Is there a gap in a qutrit chain with the moves 01 ↔ 12, 02 ↔ 21 and 10 ↔ 22?

Each site of an infinite chain has the states |0⟩, |1⟩, |2⟩, and H = Σhᵢ, where hᵢ acts on 2 consecutive sites as P₁ + P₂ + P₃ + 2P₄, with orthogonal projectors on
P₁: |01⟩ − 3|12⟩
P₂: |02⟩ − 2|21⟩
P₃: |10⟩ − 2|22⟩
P₄: |11⟩
Bound Δ, the infimum of the positive spectrum over all finite defects and domain walls between zero-energy states.

All bounds are rounded outwards (lower ones down, upper ones up). The percentage width comes from the printed bounds, as does the percentage after “at least”, which is rounded down.

Up to period 3, the repeating pattern on which no term acts is 0.

Upper bounds. H maps a finite defect in such patterns only to other shapes and positions of it, and any positive level among these is at least Δ (z is the Bloch phase per step, tried at ±1). A search of hundreds of defects for low levels gave this example:
- …000 1 000… reaches more than 1000 shapes. Keeping 3, 10, 40, 200, 1000 of them, always adding the narrowest neighbour (widths up to 2, 3, 4, 6, 7), and minimizing ⟨H²⟩/⟨H⟩, which ignores zero modes, gives Δ ≤ 0.665, 0.0973, 0.0395, 0.0178, 0.01668, the last at z = −1.

On 3 sites, h₁+h₂ splits the strings on which it acts into connected classes:
001 012 110 122: [[1,−3,0,0], [−3,10,0,−3], [0,0,22,−4], [0,−3,−4,17]]/10, characteristic polynomial (5x − 8)(100x³ − 340x² + 235x − 1), eigenvalues 0.00428, 0.958, 8/5, 2.44
002 021 211: [[1,−2,0], [−2,5,−2], [0,−2,14]]/5, characteristic polynomial 25x³ − 100x² + 81x − 2, eigenvalues 0.0255, 1.09, 2.89
010 022 120 201 212: [[3,−4,−3,0,0], [−4,10,0,0,−4], [−3,0,9,0,0], [0,0,0,1,−3], [0,−4,0,−3,17]]/10, characteristic polynomial x(1250x⁴ − 5000x³ + 6375x² − 2750x + 143), eigenvalues 0, 0.0599, 0.872, 1.13, 1.94
011 020 102 121 210 222: [[21,0,0,−3,0,0], [0,2,0,0,−4,0], [0,0,4,−4,0,−4], [−3,0,−4,17,0,0], [0,−4,0,0,10,−4], [0,0,−4,0,−4,16]]/10, characteristic polynomial 3125x⁶ − 21875x⁵ + 57000x⁴ − 66875x³ + 32845x² − 4260x + 36, eigenvalues 0.00907, 0.180, 0.998, 1.61, …
100 220: [[1,−2], [−2,4]]/5, eigenvalues 0, 1
101 112 202 221: [[3,−3,0,−4], [−3,29,0,0], [0,0,2,−4], [−4,0,−4,16]]/10, characteristic polynomial 250x⁴ − 1250x³ + 1635x² − 355x + 8, eigenvalues 0.0255, 0.238, 1.80, 2.94
111: 4

Lower bounds. Let εₘ be the least nonzero level of m consecutive terms with open ends. Terms more than 1 apart commute, so their products are ≥ 0, and ‖h‖ ≤ 2. Squaring the block and adding its translates, as Knabe did, then gives Δ ≥ (mεₘ − 2)/(m − 1), which no length below makes positive. More flexibly, a semidefinite program makes Σᵢⱼhᵢhⱼ/(m − |i − j|) − γΣhᵢ/m + Y⊗1 − 1⊗Y ≥ 0 on the block, where Y acts on the excited states of m − 1 terms, within each class of strings that they connect. Over all translates Y cancels and only distant products are missing, so H² ≥ γH and Δ ≥ γ.
m | largest matrix | εₘ ≥ | in the class of | unknowns in Y | γ | seconds
2 | 6 | 0.00428 | 001 | 4 | fails (≈ −1.1) | 0.03
3 | 16 | 0.00204 | 0100 | 59 | fails (≈ −0.11) | 0.05
4 | 48 | 0.00421 | 00011 | 571 | 0.00939 | 0.4
5 | 146 | 0.00434 | 000001 | 5572 | 0.01636 | 40

What mattered at m = 4. Each version of that inequality is limited by a worst block state (uncertified), whose products at distance 0, 1, … add up to about the best γ, in units of its energy. With Y = 0 it has ≈0, 1, 64, 35% of its energy on successive terms, whereas Y forces equal shares.
version | % of its energy in the leading parts of h | products by distance | γ
Y = 0 | P₂: 75, P₄: 25 | 1.248, −1.706, 0.121, 0.003 | none
no products beyond distance 1 | P₂: 44, P₁: 24, P₄: 17, P₃: 15 | 1.171, −1.518 | none
full | P₂: 49, P₁: 24, P₃: 19, P₄: 8 | 1.0849, −1.2584, 0.1768, 0.0061 | 0.00939

So 0.01636 ≤ Δ ≤ 0.01668, a width of 1.9% of the upper bound. The level ε₅ ≤ 0.00435, with 18, 49, 26, 7, <1% of its energy on successive terms, lies at least 73% below Δ: the ends put it inside the bulk gap.